Free energy of the spin-½ transverse-field Ising ferromagnet on the square–octagon lattice at T = 2

The infinite square–octagon lattice has sites A, B, C and D in each cell (x,y). The bonds are A–B, A–C, A–D(0,−1), B–C(−1,0), B–D, C–D and their translates, where a bare letter means cell 0. Each site has Pauli matrices X, Y, Z, and H is the sum of −XᵢXⱼ over bonds and −2 Zᵢ over sites. Bound f = −T ln tr e^(−H/T) per site.

Bounds are rounded outwards (lower ones down, upper ones up). Gaps and their scale Δ come from the printed numbers, and Δ is rounded up.

Cover the lattice with copies of a tile of N sites. The product of their Gibbs states gives Nf ≤ −T ln tr e^(−H_tile/T) + ⟨cut bonds⟩ (Gibbs–Bogoliubov). For a lower bound, put bonds related by H's symmetries in one class, and divide each coupling in the tile by the share of its class that the tiles keep. H is then the mean of that tiling's symmetric images, and as f is concave in H, Nf is at least the scaled tile's free energy.

The tile 1 = A, 2 = B, 3 = C, 4 = D has these levels.
even number of ↓: the characteristic polynomial has the factor E⁴ − 80E² + 512, and the levels are −8.543, −2.649, 0 (×4), 2.649, 8.543
odd number of ↓: −2 − 2√5, −4 (×2), 2 − 2√5, −2 + 2√5, 4 (×2), 2 + 2√5
With them unrounded, the trace is e^(4.27) + e^(3.24) + 2e^(2) + e^(1.32) + e^(1.24) + … ≈ 123.93, and the cut bonds average zero, so f ≤ −2.4098. It lacks a class of bond, and so gives no lower bound.

These are the bounds from the most compact tiles found, with times that leave out that search.
N | bonds kept | f ≥ | f ≤ | time
4 | 4 of 6 | – | −2.4098 | 0.01 s
8 | 9 of 12 | −2.6562 | −2.4290 | 0.05 s

Now order the sites by y, then x, then letter. Give each a shield, a few earlier sites, and let h be its bonds to earlier sites plus its field. By strong subadditivity, f is at least the mean over sites of ⟨h⟩ − T[S(site and shield) − S(shield)]. Each term alone is at least −T ln λmax(R), where R is e^(−h/T) traced over the site.
A has the earlier neighbour D(0,−1), and R = 3.386. Its shield then grows by C(−1,0), D(1,−1), D(−1,0).
B has the earlier neighbours A, C(−1,0), and R has eigenvalues 3.086 (×2), 4.356 (×2). Its shield then grows by D(1,−1), D(−1,0).
C has the earlier neighbour A, and R = 3.386. Its shield then grows by B, D(1,−1), D(2,−1).
D has the earlier neighbours C, B, and R has eigenvalues 3.086 (×2), 4.356 (×2). Its shield then grows by D(−1,0), D(−2,0).
So −(1/2) ln(3.386 × 4.356 × 3.386 × 4.356) gives f ≥ −2.70. The Markov entropy decomposition instead minimizes that mean over density matrices that agree wherever their images under H's symmetries overlap, with shields grown to k sites. Its gap to the best tiling's f ≤ −2.4290 is given relative to Δ = 1.11, the most that the best lower bound lets f lie below −T ln 2.
k | unknown averages | f ≥ | gap/Δ | time
1 | 25 | −2.5603 | 12% | 0.2 s
2 | 35 | −2.5080 | 7.1% | 0.2 s
3 | 204 | −2.4921 | 5.7% | 0.4 s
4 | 905 | −2.4912 | 5.6% | 3 s

These are some uncertified averages in the density matrices that attain those bounds, with a dash where none of them holds the sites.
average | k = 1 | k = 2 | k = 4
⟨XX⟩ on A, B | 0.423 | 0.372 | 0.346
⟨XX⟩ on A, D(0,−1) | 0.416 | 0.370 | 0.317
⟨Z⟩ on A | 0.628 | 0.653 | 0.666
⟨XX⟩ on A, C(−1,0) | 0.652 | 0.326 | 0.140
⟨XX⟩ on D(0,−1), C(−1,0) | – | 0.608 | 0.080
⟨XX⟩ on C, B | 0.653 | 0.252 | 0.225

For comparison, the high-temperature series −T ln 2 − (11/4)T⁻¹ + (77/24)T⁻³ is no bound. It is set beside the bounds on f here.
T | k = 3 ≥ | tiles ≤ | series
8 | −5.883 | −5.860 | −5.883
4 | −3.416 | −3.375 | −3.410
2 | −2.493 | −2.429 | −2.360
1 | −2.283 | −2.192 | −0.235
1/2 | −2.274 | −2.156 | 19.820